A Delsarte–Yudin test of a cyclic code of length 26 and dimension 5 over GF(3) as a ground state of 1/(r² + 1) on S⁵¹

N = 243 classical particles lie on the unit sphere in ℝ⁵², and r is the chord between two. The energy E sums 1/(r² + 1) over all 29403 pairs, and E₀ is its minimum. The candidate is the sequences of length 26 over GF(3) that obey the linear recurrence with characteristic polynomial z⁵ + z⁴ + 2z³ + z² + 1, with each symbol replaced by a vertex of an equilateral triangle centred at 0 and the whole vector normalized.

Bounds are rounded outwards (lower ones down, upper ones up). Unlike other decimals, differences from a bound (also as percentages) use its printed value.

Words that differ in w places have the inner product 1 − (3/52)w. The code is linear, and listing it gives each word's partners as 4 at w = 13, 26 at w = 14, 52 at w = 16, 52 at w = 17, 26 at w = 18, 52 at w = 19, 26 at w = 20, 4 at w = 26.

With t = x·y = 1 − r²/2, a pair has f(t) = 1/(3 − 2t). The zonal polynomials of S⁵¹ are P₁ = t, P₂ = (52t² − 1)/51, P₃ = (18t³ − t)/17, P₄ = (1008t⁴ − 108t² + 1)/901, … Decimals are calculated from unrounded values, and then rounded.
t | partners n | f | P₂ | P₃ | P₄
−1/2 | 4 | 1/4 | 4/17 | −7/68 | 37/901
−2/13 | 26 | 13/43 | 1/221 | 194/37349 | −0.0011005
−5/52 | 52 | 26/83 | −9/884 | 5635/1195168 | 9.7274×10⁻⁵
−1/26 | 26 | 13/40 | −4/221 | 329/149396 | 0.00093501
1/52 | 52 | 26/77 | −1/52 | −79/70304 | 487/456976
1/13 | 52 | 13/37 | −3/221 | −151/37349 | 0.00043978
5/26 | 26 | 13/34 | 4/221 | −565/149396 | −0.0017930
1/4 | 4 | 2/5 | 3/68 | 1/544 | −29/14416
So E/N = ½ Σ n f = 40.48476. The candidate's structure factors S_k = 1 + Σ n P_k are S₁ = 0, S₂ = 0, S₃ = 15309/22984, S₄ = 1.1886, so it's a 2-design. Any configuration's S_k are sums of squares, and for h = Σ c_k P_k,
2E/N = 243c₀ − h(1) + Σ n (f − h) + Σ_(k≥1) c_k S_k.
A bound needs h ≤ f and c₁, c₂, … ≥ 0.

In an ideal 3-design, the 242 partners would have Σt = −1, Σt² = 191/52, Σt³ = −1. Gauss quadrature puts them at the roots of 9880t² + 2652t − 139, that is at −0.3133, 0.0449, with weights 33.13, 208.87. Let h touch f nearby. The divided differences of f at −1/3, −1/3, 0, 0 are
order 0: 3/11, 3/11, 1/3, 1/3
order 1: 18/121, 2/11, 2/9
order 2: 12/121, 4/33
order 3: 8/121
Newton's products expand as
t + 1/3 = 1/3 + P₁
(t + 1/3)² = 61/468 + (2/3) P₁ + (51/52) P₂
(t + 1/3)²t = 1/78 + (1/6) P₁ + (17/26) P₂ + (17/18) P₃
So h = 122/363 + (82/363) P₁ + (17/121) P₂ + (68/1089) P₃. The slack f − h = (8/121)(t + 1/3)²t²/(3/2 − t) is nonnegative on [−1, 1). Hence E₀/N ≥ (243c₀ − h(1))/2 = (243 × 122/363 − 833/1089)/2, and
40.4522 ≤ E₀/N ≤ 40.4848.

These bounds differ by 0.0326, which is 16% of the 0.202 saved over random positions. Of the slack, 1.4% comes from t = −1/2, 1.2% from t = −2/13, 1.7% from t = −5/52, 0.2% from t = −1/26, 0.2% from t = 1/52, 3.7% from t = 1/13, 20.7% from t = 5/26, 6.9% from t = 1/4 and 64.0% from S₃.

Lower degrees give 40.22 (degree 1, contacts at −0.004) and 40.386 (degree 2, contacts at −1, 0.011).